Bounds on the magnetization curve of the spin-1/2 Heisenberg antiferromagnet on a bond-depleted square lattice, J = (1, 1, 1/2)

Spins 1/2 sit on an infinite square lattice with 1/4 of its bonds removed. Its 2D cell has four sites (A, B1, B2, C), and B1(1,0) is B1 shifted by (1,0) cells. Each cell's six bonds form three symmetry classes:
class 1, J₁ = 1: A–B1, A–B2 (making three-site paths)
class 2, J₂ = 1: B1–C, B2–C (making three-site paths)
class 3, J₃ = 1/2: A–B1(1,0), A–B2(0,1) (making three-site paths)
H = Σ J Sᵢ·Sⱼ − h Σ Sᶻᵢ counts each bond once, with ħ = 1. Bound the ground-state energy per site e at every h ≥ 0, and the field h* at which all spins become polarized.

Decimal bounds and ranges are rounded outwards (lower ends down, upper ends up). Gaps and the trial energy's size come from the rounded bounds.

Let c₁, c₂, c₃ be the mean of ⟨S·S⟩ over each class, and m that of ⟨Sᶻ⟩, which by site letter is m = (1/4)m(A) + (1/2)m(B) + (1/4)m(C). Then e = (1/2)c₁ + (1/2)c₂ + (1/4)c₃ − hm. A piece with total spin T has Tᶻ ≤ T, so any rising line under its levels, plotted against T, is an operator inequality in Tᶻ. Averaged over the piece's symmetry copies, it holds for these means in any state. S₁, S₂, … are a piece's spins as listed, and a sum of spins shares its letter with its quantum number.

The bond A–B1 has levels −3/4, 1/4 at T = 0, 1, so c₁ ≥ max[−3/4, m(A) + m(B) − 3/4].
The bond B1–C likewise gives c₂ ≥ max[−3/4, m(B) + m(C) − 3/4].
The bond A–B1(1,0) likewise gives c₃ ≥ max[−3/4, m(A) + m(B) − 3/4].
(a) On the three-arm star {A, B1, B2, B1(1,0)}, K = S₂+S₃+S₄ and T = S₁+K give S₁·K = (1/2)T(T+1) − (1/2)K(K+1) − 3/8. Its lowest level for each T is −3/4, −5/4, 3/4 at T = 0, 1, 2, and Tᶻ averages to m(A) + 3m(B). So
  2c₁ + c₃ ≥ max[−5/4, 2m(A) + 6m(B) − 13/4].
(b) On the two-arm star {C, B1, B2}, K = S₂+S₃ and T = S₁+K give S₁·K = (1/2)T(T+1) − (1/2)K(K+1) − 3/8. Its lowest level for each T is −1, 1/2 at T = 1/2, 3/2, and Tᶻ averages to 2m(B) + m(C). So
  2c₂ ≥ max[−1, 3m(B) + (3/2)m(C) − 7/4].
(c) On the square {A, C, B1, B2} (opposite corners first), K = S₁+S₂, L = S₃+S₄ and T = K+L give K·L = (1/2)T(T+1) − (1/2)L(L+1) − (1/2)K(K+1). Its lowest level for each T is −2, −1, 1 at T = 0, 1, 2, and Tᶻ averages to m(A) + 2m(B) + m(C). So
  2c₁ + 2c₂ ≥ max[−2, m(A) + 2m(B) + m(C) − 2, 2m(A) + 4m(B) + 2m(C) − 3].
(d) On the four-arm star {A, B1, B2, B1(1,0), B2(0,1)}, K = S₂+S₃+S₄+S₅ and T = S₁+K give S₁·K = (1/2)T(T+1) − (1/2)K(K+1) − 3/8. Its lowest level for each T is −1, −3/2, 1 at T = 1/2, 3/2, 5/2, and Tᶻ averages to m(A) + 4m(B). So
  2c₁ + 2c₃ ≥ max[−3/2, (5/2)m(A) + 10m(B) − 21/4].

Minimizing e under these, with c₁ ≤ 1/4, c₂ ≤ 1/4, c₃ ≤ 1/4, |m(A)| ≤ 1/2, |m(B)| ≤ 1/2 and |m(C)| ≤ 1/2, gives a broken line:
h | optimal c₁, c₂, c₃ | optimal m(A), m(B), m(C) | e ≥
0 to 1/2 | −1/2, −1/2, −1/4 | 1/2, −1/4, 0 | −9/16
1/2 to 5/4 | −1/4, −1/2, −1/2 | 1/2, −1/4, 1/2 | −1/2 − (1/8)h
5/4 to 2 | −3/8, −1/8, −3/8 | 1/4, 1/8, 1/2 | −11/32 − (1/4)h
2 to 14/5 | −3/8, 3/32, −3/8 | 1/32, 11/32, 1/2 | −15/64 − (39/128)h
above 14/5 | 1/4, 1/4, 1/4 | 1/2, 1/2, 1/2 | 5/16 − (1/2)h
As e is concave in h, and its slope is at least −1/2, only the corners need proof, each by a positive combination of the inequalities:
  h = 0: e = (1/4)(2c₁ + c₃) + (1/2)c₂ ≥ −5/16 − 1/4 = −9/16
  h = 1/2: e = (1/4)c₂ + (1/8)(2c₁ + 2c₂ − m(A) − 2m(B) − m(C)) + (1/4)(c₁ + c₃) ≥ −1/8 − 1/4 − 3/16 = −9/16
  h = 5/4: e = (1/8)(c₂ − m(B) − m(C)) + (1/8)(c₃ − m(A) − m(B)) + (3/16)(2c₁ + 2c₂ − m(A) − 2m(B) − m(C)) + (1/8)(c₁ + c₃) ≥ −3/32 − 3/32 − 3/8 − 3/32 = −21/32
  h = 2: e = (3/8)(c₁ − m(A) − m(B)) + (1/2)(c₂ − m(B) − m(C)) + (1/8)(c₃ − m(A) − m(B)) + (1/8)(c₁ + c₃) ≥ −9/32 − 3/8 − 3/32 − 3/32 = −27/32
  h = 14/5: e = (1/5)(−m(C)) + (2/5)(c₁ − m(A) − m(B)) + (1/2)(c₂ − m(B) − m(C)) + (1/5)(c₃ − m(A) − m(B)) + (1/20)(2c₁ + c₃ − 2m(A) − 6m(B)) ≥ −1/10 − 3/10 − 3/8 − 3/20 − 13/80 = −87/80

Trial states give upper bounds. In the cone state the spins have azimuth 0° at A, 180° at B1, 180° at B2, 0° at C in every cell, and one polar angle θ. So e ≤ −(5/16) sin²θ + (5/16) cos²θ − (1/2)h cos θ, which is least at cos θ = (2/5)h, up to 1.
State 1 has A and C down and the rest up: c₁ = −1/4, c₂ = −1/4, c₃ = −1/4 and m = 0, so e ≤ −5/16.
State 2 has all spins up: c₁ = 1/4, c₂ = 1/4, c₃ = 1/4 and m = 1/2, so e ≤ 5/16 − (1/2)h.

The pieces are added one at a time below. Gaps are relative to 0.312, the size of the trial energy at h = 0. The last column is what the inequalities allow once e is at most the trial energy, before that is rounded.
h | e ≥ from bonds | with (a) | with (b) | with (c) | with (d) | e ≤ | gap | m over its saturated value
0 | −0.938 | −0.688 | −0.563 | −0.563 | −0.563 | −0.312 (state 1) | 80% | ≤ 0.54
0.5 | −0.938 | −0.730 | −0.636 | −0.610 | −0.563 | −0.337 (cone) | 72% | ≤ 0.66
1 | −0.938 | −0.771 | −0.709 | −0.657 | −0.625 | −0.412 (cone) | 68% | ≤ 0.75
1.5 | −0.938 | −0.813 | −0.782 | −0.730 | −0.719 | −0.537 (cone) | 58% | ≤ 0.85
2 | −0.938 | −0.855 | −0.855 | −0.855 | −0.844 | −0.712 (cone) | 42% | 0.20 to 0.94
2.5 | −1.063 | −1.000 | −1.000 | −1.000 | −0.997 | −0.937 (state 2) | 19% | 0.45 to 1.00

Above h = 14/5 the lower bound equals the polarized state's energy, so h* ≤ 14/5. The cone is lower than that state up to h = 5/2. Small tilts εu, with u = 4, −3, −3, 2 on A, B1, B2, C, do better. As Σ(uᵢ − uⱼ)² is 98, 50 and 98 by class, they change a cell's energy by ε²/2 times hΣSᵢuᵢ² − ΣJSᵢSⱼ(uᵢ − uⱼ)² = 19h − 197/4, which is negative for h < 197/76. So 2.592 ≤ h* ≤ 2.800.